Consistent marginals for the spin-1 Heisenberg chain with a three-spin term

Each site n ∈ ℤ has a spin Sₙ of length 1 (ħ = 1), and

H = Σₙ [−Sₙ·Sₙ₊₁ + 0.25 (SˣₙSᶻₙ₊₁Sˣₙ₊₂ + SʸₙSᶻₙ₊₁Sʸₙ₊₂)].

Bound the ground-state energy per site, e, by requiring a cluster's density matrix to look translation invariant.

Gaps and percentages come from the printed, rounded numbers.

On S₁S₂S₃, sharing each term equally among its copies gives

K = −(1/2) (S₁·S₂ + S₂·S₃) + (1/4) (Sˣ₁Sᶻ₂Sˣ₃ + Sʸ₁Sᶻ₂Sʸ₃),

whose translates add up to H. The lowest sectors of K begin at −(3 + √41)/8 ≈ −1.175391 for total Sᶻ = −2 (3 states), −1.155 for −1 (6) and −1.017 for 0 (7). So e ≥ −1.17540 (bounds are verified and rounded outwards). Averaged over translations, the true state has the same reduced density matrix (marginal) on S₁S₂ and S₂S₃, and minimizing ⟨K⟩ under that condition raises the bound to −7/6. To see what matters, each row below requires one more operator to have the same mean on all its copies in the cluster. Each was picked for its gain and simplicity, from up to 13 tried at that step.

operator | copies' means in the previous optimal density matrix | e ≥ | part of the full gain so far
Sᶻₙ | −0.63, −0.73, −0.63 | −7/6 | 100%

The multipliers of these conditions add terms that cancel between translates. Rounded, they give the certificate

K′ = −0.5 S₁·S₂ − 0.5 S₂·S₃ + 0.25 (Sˣ₁Sᶻ₂Sˣ₃ + Sʸ₁Sᶻ₂Sʸ₃) + (1/12) Sᶻ₁ − (1/6) Sᶻ₂ + (1/12) Sᶻ₃.

On |0, −1, −1⟩, |−1, 0, −1⟩, |−1, −1, 0⟩ the matrix is [[−5/12, −0.5, −0.25], [−0.5, −1/6, −0.5], [−0.25, −0.5, −5/12]]. The sectors of K′ begin at −1 for total Sᶻ = −3, −7/6 for −2, −1.139 for −1, −1 for 0, −0.883 for 1, −5/6 for 2 and −1 for 3. So e ≥ −7/6.

On S₁…S₄, equal shares give −1.14844, and equal marginals on S₁S₂S₃ and S₂S₃S₄ give −1.14427.

operator | copies' means in the previous optimal density matrix | e ≥ | part of the full gain so far
(Sᶻₙ)² | 0.546, 0.615, 0.615, 0.546 | −1.14448 | 95%
Sᶻₙ | −0.495, −0.505, −0.505, −0.495 | −1.14432 | 99%

Rounded, the multipliers of these conditions give

K″ = −0.35 S₁·S₂ − 0.3 S₂·S₃ − 0.35 S₃·S₄ + 0.125 (Sˣ₁Sᶻ₂Sˣ₃ + Sʸ₁Sᶻ₂Sʸ₃) + 0.125 (Sˣ₂Sᶻ₃Sˣ₄ + Sʸ₂Sᶻ₃Sʸ₄) − 0.05 (Sᶻ₁)² + 0.05 (Sᶻ₂)² + 0.05 (Sᶻ₃)² − 0.05 (Sᶻ₄)².

The multiplier of Sᶻₙ rounds to zero. The lowest sectors of K″ begin at −1.128 for total Sᶻ = −3, −1.14454 for −2 and −1.099 for −1. So e ≥ −1.14454. The last row's −1.14432 uses the multipliers before rounding, and the full −1.14427 uses all the conditions, in separate certificates.

Matrix-product states of bond dimension χ give e ≤ −1.109 (χ = 2) and −1.111 (χ = 4 to 32). The best product state found has −1.0962, so the correlation energy is about 0.0148. The table's three lower bounds impose no condition, equal means for the terms of H, and equal marginals. The gap from the third to −1.111 is given relative to the correlation energy.

cluster | states | no condition | terms of H | marginals | gap | time
S₁S₂S₃ | 27 | −1.17540 | −1.17540 | −7/6 | 376% | 0.05 s
S₁…S₄ | 81 | −1.14844 | −1.1484 | −1.14427 | 225% | 0.4 s
S₁…S₅ | 243 | −1.136 | −1.135 | −1.135 | 162% | 0.3 s

Hence −1.135 ≤ e ≤ −1.111. The lower bound comes from the marginals on S₁…S₅, by a separate certificate that is not printed. On S₁…S₅, operators outside H add nothing to the digits of −1.135.

uncertified mean | optimum on 3 spins | on 5 | trial state
Sₙ·Sₙ₊₁ | 1.000 | 0.999 | 0.996
SˣₙSᶻₙ₊₁Sˣₙ₊₂ + SʸₙSᶻₙ₊₁Sʸₙ₊₂ | −0.667 | −0.540 | −0.463
Sᶻₙ | −0.667 | −0.600 | −0.571

The optimum has entropy under 0.01 bits on S₁S₂S₃ but 0.92 on S₁S₂, a drop that no translation-invariant state can have. On S₁…S₅ the drop is 1.1 bits.

With coefficient g on O = SˣₙSᶻₙ₊₁Sˣₙ₊₂ + SʸₙSᶻₙ₊₁Sʸₙ₊₂, equal marginals within S₁…S₅ and freshly optimized trial states with χ ≤ 16 give:

g | e ≥ | e ≤ | product state | gap | ⟨O⟩ at the optimum | in the trial state
0.125 | −1.0669 | −1.0543 | −1.0481 | 203% | −0.537 | −0.451
0.25 | −1.135 | −1.111 | −1.0962 | 162% | −0.540 | −0.463
0.375 | −1.202 | −1.169 | −1.144 | 132% | −0.542 | −0.469
0.5 | −1.270 | −1.228 | −1.192 | 117% | −0.544 | −0.473
0.75 | −1.407 | −1.347 | −1.289 | 103% | −0.548 | −0.478